Classical Heisenberg spins on the triangular lattice, with J₁, J₂, J₄ and J₆

The infinite triangular lattice consists of the integer points (x, y), with metric R² = x² + xy + y². Each site has a classical unit vector S in three dimensions, and H = Σ J Sᵢ·Sⱼ, counting each pair once, with couplings labelled by symmetry class.

class | R² | example | pairs per site
1 | 1 | (0,0) to (1,0) | 3
2 | 3 | (0,0) to (1,1) | 3
4 | 7 | (0,0) to (2,1) | 6
6 | 12 | (0,0) to (2,2) | 3

Bound the ground-state energy per site, E₀, for (J₁, J₂, J₄, J₆) = (20, 5, 6, −3), (−10, −9, 1, −4), (12, −5, 1, 2) and (3, −1, −1, 1).

Lower bounds given as decimals are rounded down. Gaps come from the printed bounds.

The Luttinger–Tisza method relaxes |S| = 1 on every site to ⟨|S|²⟩ = 1 on average. The energy is then a quadratic form in Fourier modes, so E₀ ≥ min λ(k), where λ is Λ = ½ Σ J e^(ik·r), summed over the separations r. Here k·r = ux + vy.
Λ = J₁(cos u + cos(u−v) + cos v) + J₂(cos(2u−v) + cos(u+v) + cos(u−2v)) + J₄(cos(3u−v) + cos(3u−2v) + cos(2u+v) + cos(2u−3v) + cos(u+2v) + cos(u−3v)) + J₆(cos(4u−2v) + cos(2u+2v) + cos(2u−4v))

Symmetric points of the zone give:
k₁ = (0°, 0°): 3J₁ + 3J₂ + 6J₄ + 3J₆
k₂ = (180°, 0°): 3J₆ − J₁ − J₂ − 2J₄
k₃ = (−120°, 120°): (6J₂ + 6J₆ − 3J₁ − 6J₄)/2

For (20, 5, 6, −3), in terms of each class's mean C = ⟨Sᵢ·Sⱼ⟩, the energy per site is E = 60C₁ + 15C₂ + 36C₄ − 9C₆ ≥ −120. A squared sum of the spins a, b, c, … of a cluster is never negative, and averaging it over the cluster's symmetry images constrains these means. Brackets give the classes of its pairs. Elaborate squares can do better than simple ones, but are listed only where they match the best bound from λ.
On the 4-site cluster a (−1,−1), b (0,0), c (1,0), d (0,1) [bc, bd, cd in class 1; ab in 2; ac, ad in 4], ⟨|a + b + c + d|²⟩ = 4 + 6C₁ + 2C₂ + 4C₄, so L₁ = 2 + 3C₁ + C₂ + 2C₄ ≥ 0.
On the 5-site cluster a (3,−1), b (0,0), c (1,0), d (0,1), e (2,2) [bc, bd, cd in 1; ac in 2; ab, ad, ae, ce, de in 4; be in 6], ⟨|a − 2b + c + d + 3e|²⟩ = 16 − 6C₁ + 2C₂ + 16C₄ − 12C₆, so L₂ = 8 − 3C₁ + C₂ + 8C₄ − 6C₆ ≥ 0.
On a (−1,0), b (1,0), c (2,0), d (0,2), e (1,2) [bc, de in 1; bd, ce in 2; ab, be, cd in a further class 3, with R² = 4; ad in 4; ac in a further class 5, with R² = 9; ae in 6], ⟨|2b + 2c − a − 2d − e|²⟩ = 14 + 12C₁ − 12C₂ + 4C₄ + 2C₆ − 16C₃ − 4C₅, so 7 + 6C₁ − 6C₂ + 2C₄ + C₆ − 8C₃ − 2C₅ ≥ 0. On a (0,0), b (1,0), c (2,0), d (0,1), e (1,1), f (2,1) [ab, ad, bc, bd, be, ce, cf, de, ef in 1; ae, bf, cd in 2; ac, df in 3; af in 4], ⟨|a + 2b + c + d + 2e + f|²⟩ = 12 + 36C₁ + 10C₂ + 2C₄ + 4C₃, so 6 + 18C₁ + 5C₂ + C₄ + 2C₃ ≥ 0. On a (0,−1), b (−1,0), c (0,0), d (1,0), e (2,0), f (1,1) [ab, ac, bc, cd, de, df, ef in 1; ad, cf in 2; bd, ce in 3; ae, af, bf in 4; be in 5], ⟨|2a + b + c + d + e + 2f|²⟩ = 12 + 22C₁ + 8C₂ + 16C₄ + 4C₃ + 2C₅, so 6 + 11C₁ + 4C₂ + 8C₄ + 2C₃ + C₅ ≥ 0. Adding these three with weights 1, 2 and 2 cancels C₃ and C₅ and leaves L₃ = 31 + 64C₁ + 12C₂ + 20C₄ + C₆ ≥ 0. So E + 46 = (35/12)L₁ + (19/12)L₂ + (7/8)L₃ + (3/8)(1 − C₆) ≥ 0.
In floating point, λ = 102, −46, −42 at the symmetric points. The least found is −46, at k₂.
Collinear spins at azimuth k·r on the site at r, with k = (180°, 0°), all at polar angle 90° (as whenever none is given), have C = (−1/3, −1/3, −1/3, 1) and E = −46. So E₀ = −46. Relative to the size of the upper bound, the gaps were 161% (bonds) and 0 (squares). The lower bound used only ⟨|S|²⟩ = 1, so it holds for every mode. The uniform mode has eigenvalue 102, so at magnetization M, E ≥ −46 + 148M², and a field h ≥ 296, which adds −hM, saturates the spins.

For (−10, −9, 1, −4), E = −30C₁ − 27C₂ + 6C₄ − 12C₆ ≥ −75.
On (0,0), (1,0), (2,2) [ab in 1; bc in 4; ac in 6], ⟨|2a − b − c|²⟩ = 6 − 4C₁ + 2C₄ − 4C₆, so L₄ = 3 − 2C₁ + C₄ − 2C₆ ≥ 0. So E + 63 = 6L₄ + 18(1 − C₁) + 27(1 − C₂) ≥ 0.
Here λ = −63, 5, −27 at the symmetric points. The least found is −63, at k₁.
Collinear spins with k = (0°, 0°) have C = (1, 1, 1, 1) and E = −63. So E₀ = −63. The gaps were 19% (bonds) and 0 (squares).

For (12, −5, 1, 2), E = 36C₁ − 15C₂ + 6C₄ + 6C₆ ≥ −63.
On (0,0), (1,1), (2,2) [ab, bc in 2; ac in 6], ⟨|2b − a − c|²⟩ = 6 − 8C₂ + 2C₆, so L₅ = 3 − 4C₂ + C₆ ≥ 0.
On the rhombus a (0,0), b (1,0), c (0,1), d (1,1) [ab, ac, bc, bd, cd in 1; ad in 2], ⟨|a + 2b + 2c + d|²⟩ = 10 + 24C₁ + 2C₂, so L₆ = 5 + 12C₁ + C₂ ≥ 0.
On a (0,0), b (1,0), c (0,1), d (1,1), e (2,2) [ab, ac, bc, bd, cd in 1; ad, de in 2; be, ce in 4; ae in 6], ⟨|2a + 2b + 2c − d + e|²⟩ = 14 + 16C₁ − 6C₂ + 8C₄ + 4C₆, so L₇ = 7 + 8C₁ − 3C₂ + 4C₄ + 2C₆ ≥ 0. So E + 30 = 3L₅ + 2L₆ + (3/2)L₇ + (1/2)(1 − C₂) ≥ 0.
Here λ = 33, −3, −30 at the symmetric points. The least found is −30, at k₃.
Coplanar spins with k = (120°, −120°) have C = (−1/2, 1, −1/2, 1) and E = −30. So E₀ = −30. The gaps were 110% (bonds) and 0 (squares).

For (3, −1, −1, 1), E = 9C₁ − 3C₂ − 6C₄ + 3C₆ ≥ −21.
On the sites of L₁, ⟨|b + c + d − a|²⟩ = 4 + 6C₁ − 2C₂ − 4C₄, so L₈ = 2 + 3C₁ − C₂ − 2C₄ ≥ 0.
On (2,−2), (−2,0), (0,2) [all pairs in class 6], ⟨|a + b + c|²⟩ = 3 + 6C₆, so L₉ = 1 + 2C₆ ≥ 0. So E + 15/2 = 3L₈ + (3/2)L₉ ≥ 0.
Here λ = 3, 3, −3/2 at the symmetric points. A numerical search suggests the line k = (2q, q). Along it, with t = cos q, λ = 64t⁶ − 32t⁵ − 112t⁴ + 32t³ + 58t² − 7, which is least at t = 0. The least found is −7, at k = (180°, 90°). A grid of N steps along each reciprocal period misses at most B(2π/N)²/8, where B sums bounds on Λ's second derivatives in those phases. With B = 128, the grids N = 8, 64, 8192 (refined only where needed, in interval arithmetic) each have the least λ = −7, and so prove E₀ ≥ −16.9, −7.16, −7.0001.
Coplanar spins with k = (180°, 90°) have C = (−1/3, 1/3, 1/3, −1/3) and E = −7. So −7.0001 ≤ E₀ ≤ −7. The gaps were 200% (bonds), 7.1% (squares) and 0.0014% (Luttinger–Tisza, all from the grid and rounding).